Lattice gas on the trillium lattice, with V₁, V₂ and V₄

The infinite trillium lattice has sites (2,1,−1), (0,0,0), (−1,2,1), (1,−1,2), repeated with periods (4,0,0), (0,4,0) and (0,0,4), with metric R² = x² + y² + z². Each site has an occupation n = 0 or 1, and H = Σ V nᵢnⱼ, counting each pair once, with couplings labelled by symmetry class.

class | R² | example | pairs per site
1 | 6 | (2,1,−1) to (0,0,0) | 3
2 | 14 | (0,0,0) to (3,2,1) | 6
4 | 22 | (0,0,0) to (−3,3,2) | 3

Bound the least energy per site E₀ at each density θ from 0 to 1/2, for (V₁, V₂, V₄) = (10, 4, 1), (6, 1, 1), (3, 3, 1) and (10, −1, 1).

With spatial averages θ = ⟨n⟩ and P = ⟨nᵢnⱼ⟩, the energy per site is E = 3V₁P₁ + 6V₂P₂ + 3V₄P₄. An inequality that holds in every state of a small cluster can be averaged over all the cluster's symmetry images. That makes it a linear constraint on these moments in any configuration, periodic or not. Below, a, b, c, … are the values on a cluster's sites, in order, and brackets give the classes of their pairs. Coexisting domains of two structures attain the chord between their points (θ, E). Kanamori's method proves a chord to be E₀ by writing E minus the chord as a sum of nonnegative terms.

For (10, 4, 1), E = 30P₁ + 24P₂ + 3P₄. A search of periodic cells suggests these structures, with moments (θ, P₁, P₂, P₄):
I: the empty lattice; (0, 0, 0, 0); E = 0
II: particles only where x ≡ 3 mod 4 (4-site cell, space group R32); (1/4, 0, 0, 0); E = 0
III: particles only where z ≡ 0, 1 mod 5 (20-site cell, space group P4₃2₁2); (2/5, 2/15, 1/15, 0); E = 28/5
IV: particles only where z ≡ 1 mod 2 (4-site cell, space group C222₁); (1/2, 1/6, 1/6, 1/6); E = 19/2

Chord I–II is exact, as E = 30P₁ + 24P₂ + 3P₄ ≥ 0.
On the tetrahedron a (0,0,0), b (3,2,1), c (1,3,2), d (2,1,3) [bc, bd, cd in class 1; ab, ac, ad in 2], the integer N = a+b+c+d has ⟨N⟩ = 4θ and ⟨N²⟩ = 4θ + 6P₁ + 6P₂, so (N−1)(N−2) ≥ 0 gives L₁ = 1 − 4θ + 3P₁ + 3P₂ ≥ 0.
On the tetrahedron a (−2,1,−1), b (0,0,0), c (−1,2,1), d (1,−1,2) [ab, ac, bc, bd in 1; cd in 2; ad in 4], N = a+b+c+d has ⟨N⟩ = 4θ and ⟨N²⟩ = 4θ + 8P₁ + 2P₂ + 2P₄, so (N−1)(N−2) ≥ 0 gives L₂ = 1 − 4θ + 4P₁ + P₂ + P₄ ≥ 0.
Chord II–III is exact, as E − ((112/3)θ − 28/3) = (22/3)L₁ + 2L₂ + P₄ ≥ 0.
On (1,−1,−2), (0,0,0), (3,2,1) [ab in 1; bc in 2; ac in 4], (a+b+c−1)(a+b+c−2) ≥ 0 gives L₃ = 1 − 3θ + P₁ + P₂ + P₄ ≥ 0.
Chord III–IV is exact, as E − (39θ − 10) = 7L₁ + 2L₂ + L₃ ≥ 0.

So at chemical potential μ the ground state has θ = 1/4 for 0 < μ < 112/3 and θ = 2/5 for 112/3 < μ < 39. A linear program at fixed θ also bounds E₀, starting from the range that the one-site moment leaves each term alone (Fréchet's inequalities). The table gives its bound at the θ of II, III and IV as larger clusters are admitted, and the worst gap there, relative to the 19/4 by which IV beats a random arrangement with the same θ, which has E = 57/4.

θ | 1/4 | 2/5 | 1/2 | gap
each term alone (Fréchet) | 0 | 0 | 0 | 200%
plus L on ≤ 3 sites | 0 | 3/5 | 3/2 | 168%
plus L on ≤ 4 sites | 0 | 28/5 | 19/2 | 0

For (6, 1, 1), E = 18P₁ + 6P₂ + 3P₄. The candidates are:
I: θ = 0, E = 0
II: θ = 1/4, E = 0
V: particles only where z ≡ 0 mod 3 (12-site cell, space group P4₁2₁2); (1/3, 0, 1/9, 2/9); E = 4/3
IV: θ = 1/2, E = 9/2

Chord I–II is exact, as E = 18P₁ + 6P₂ + 3P₄ ≥ 0.
Chord II–V is exact, as E − (16θ − 4) = L₁ + 3L₂ + 3P₁ ≥ 0.
On (−2,1,−1), (0,0,0), (−1,2,1) [all pairs in class 1], (a+b+c−1)(a+b+c−2) ≥ 0 gives L₄ = 1 − 3θ + 3P₁ ≥ 0.
Chord V–IV is exact, as E − (19θ − 5) = L₁ + 3L₂ + L₄ ≥ 0.
So θ = 1/4 for 0 < μ < 16 and θ = 1/3 for 16 < μ < 19. At θ = 1/2 the linear program's bound, with Fréchet's inequalities always kept, drops from 9/2 to 4 without L₁ and 25/6 without L₄. No other single L matters there.

For (3, 3, 1), E = 9P₁ + 18P₂ + 3P₄. The candidates are:
I: θ = 0, E = 0
II: θ = 1/4, E = 0
VI: particles only at (2,1,−9), (2,1,−5), (2,1,−1), (0,0,0), (−13,−2,1), (−9,−2,1), (3,10,1), (3,14,1), (2,1,3), (0,0,4), (0,0,8), (0,0,12), with periods (4,0,4), (0,4,4), (12,12,−12) (36-site cell, space group P3₁21); (1/3, 1/12, 1/36, 0); E = 5/4
III: θ = 2/5, E = 12/5
IV: θ = 1/2, E = 5

Chord I–II is exact, as E = 9P₁ + 18P₂ + 3P₄ ≥ 0.
On (4,0,0), (−1,−2,1), (1,3,2) [ac in 4; ab, bc in a further class 5, with R² = 30], (a−b+c)(a−b+c−1) ≥ 0 gives θ + P₄ − 2P₅ ≥ 0. On the tetrahedron a (2,1,−1), b (0,0,0), c (3,−2,1), d (1,3,2) [ab in 1; ac, ad, bc, bd in 2; cd in 5], N = a+b+c+d has ⟨N⟩ = 4θ and ⟨N²⟩ = 4θ + 2P₁ + 8P₂ + 2P₅, so (N−1)(N−2) ≥ 0 gives 1 − 4θ + P₁ + 4P₂ + P₅ ≥ 0. Adding these two with weights 1 and 2 cancels P₅ and leaves L₅ = 2 − 7θ + 2P₁ + 8P₂ + P₄ ≥ 0.
Chord II–VI is not proved: E − (15θ − 51/13) = (33/13)L₁ + (9/13)L₅ + (63/13)P₂ + (30/13)P₄ ≥ 0 falls 9/52 short, at moments (4/13, 1/13, 0, 0) for which no structure was found.
Chord VI–III is not proved: E − ((69/4)θ − 60/13) = (57/26)L₁ + (63/52)L₅ + (45/26)P₂ + (93/52)P₄ ≥ 0 falls 3/26 short.
On (1,3,−2), (0,0,0), (3,2,1) [all pairs in class 2], (a+b+c−1)(a+b+c−2) ≥ 0 gives L₆ = 1 − 3θ + 3P₂ ≥ 0.
Chord III–IV is exact, as E − (26θ − 8) = 2L₁ + 3L₃ + 3L₆ ≥ 0.
At θ = 1/2 the linear program's bound drops from 5 to 39/8 without L₃ and 9/2 without L₆. No other single L matters there.

For (10, −1, 1), E = 30P₁ − 6P₂ + 3P₄. The candidates are:
I: θ = 0, E = 0
VII: particles only where y + z ≡ 1, 3 mod 8 (8-site cell, space group P2₁2₁2); (1/4, 0, 1/12, 0); E = −1/2
V: θ = 1/3, E = 0
VIII: particles only at (1,3,−2), (2,5,−1), (−4,0,0), (0,0,0), (−1,−2,1), (3,−2,1), (3,2,1), (−1,6,1), (−3,3,2), (1,3,2), (1,7,2), (−2,1,3), (6,1,3), (0,0,4), (2,1,7), with periods (4,4,4), (4,4,−8), (4,−8,4) (36-site cell, space group P3₂); (5/12, 1/12, 2/9, 1/6); E = 5/3
IX: particles only where 2x + y + z ≡ 0, 1, 3 mod 8 (8-site cell, space group P4₃); (1/2, 1/6, 1/3, 1/6); E = 7/2

On the sites of L₁, N = b+c+d−a has ⟨N⟩ = 2θ and ⟨N²⟩ = 4θ + 6P₁ − 6P₂, so N(N−1) ≥ 0 gives L₇ = θ + 3P₁ − 3P₂ ≥ 0.
Chord I–VII is exact, as E + 2θ = 2L₇ + 24P₁ + 3P₄ ≥ 0.
On a (2,1,−1), b (0,0,0), c (4,0,0), d (4,4,0), e (3,2,1), f (1,−1,2), g (1,3,2), k (5,3,2), l (2,1,3), add these lines, whose means follow the arrows:
  3(b + f) − 4(a + c + d + g + k + l) − 6e → −24θ
  7(ce + eg) + 4(ae + de + ek + el) + 3bf + 2(ac + dk + gl) → 39P₁
  2(ad + ag + ck + cl + dg + kl) − 3(be + bg + cf + ef) → 0, in class 2
  5cg + 2(ak + dl) → 9P₄
  2(al + cd + gk) − 3(bc + fg) → 0, in a further class 3, with R² = 16
Over 2⁹ states the least sum is −6, so L₈ = 2 − 8θ + 13P₁ + 3P₄ ≥ 0.
Chord VII–V is exact, as E − (6θ − 2) = 2L₇ + L₈ + 11P₁ ≥ 0.
On a (2,1,−1), b (0,0,0), c (4,0,0), d (3,2,1), e (1,−1,2), f (1,3,2), g (2,1,3), add:
  2(b + e) − 3(a + c + f + g) − 4d → −12θ
  4(ad + cd + df + dg) + 2(ac + fg) + be − (ab + eg) → 19P₁
  2(af + cg) − (ae + bf + bg + ce) − 2(bd + de) → −4P₂
  2cf → 2P₄
  2ag − (bc + ef) → 0, in class 3
Over 2⁷ states the least sum is −4, so L₉ = 4 − 12θ + 19P₁ − 4P₂ + 2P₄ ≥ 0.
On the sites of L₈, add:
  6(b + f) − 3(d + k) − 6(a + c + g + l) − 8e → −26θ
  8(ae + ce + eg + el) + 4(ac + gl) + 3bf + 2(de + ek) + dk − 3(ab + fl) → 42P₁
  4(ag + cl) + ad + ck + dg + kl − 3(af + bg + bl + cf) − 6(be + ef) → −12P₂
  4cg + ak + dl → 6P₄
  4al + cd + gk − 3(bc + fg) → 0, in class 3
Over 2⁹ states the least sum is −9, so L₁₀ = 9 − 26θ + 42P₁ − 12P₂ + 6P₄ ≥ 0.
Chord V–VIII is not proved: E − (20θ − 67/10) = L₄ + (6/5)L₉ + (1/10)L₁₀ ≥ 0 falls 1/30 short, at moments (2/5, 1/15, 1/5, 1/6) for which no structure was found.
Chord VIII–IX is exact, as E − (22θ − 15/2) = 3L₄ + (1/2)L₁₀ ≥ 0.
So θ = 1/4 for −2 < μ < 6. This leaves out the structures next to an unproved chord. At θ = 1/2 the linear program's bound drops from 7/2 to 145/46 without L₄ and 13/4 without L₁₀. No other single L matters there.

The searches whose results were kept took 2 s.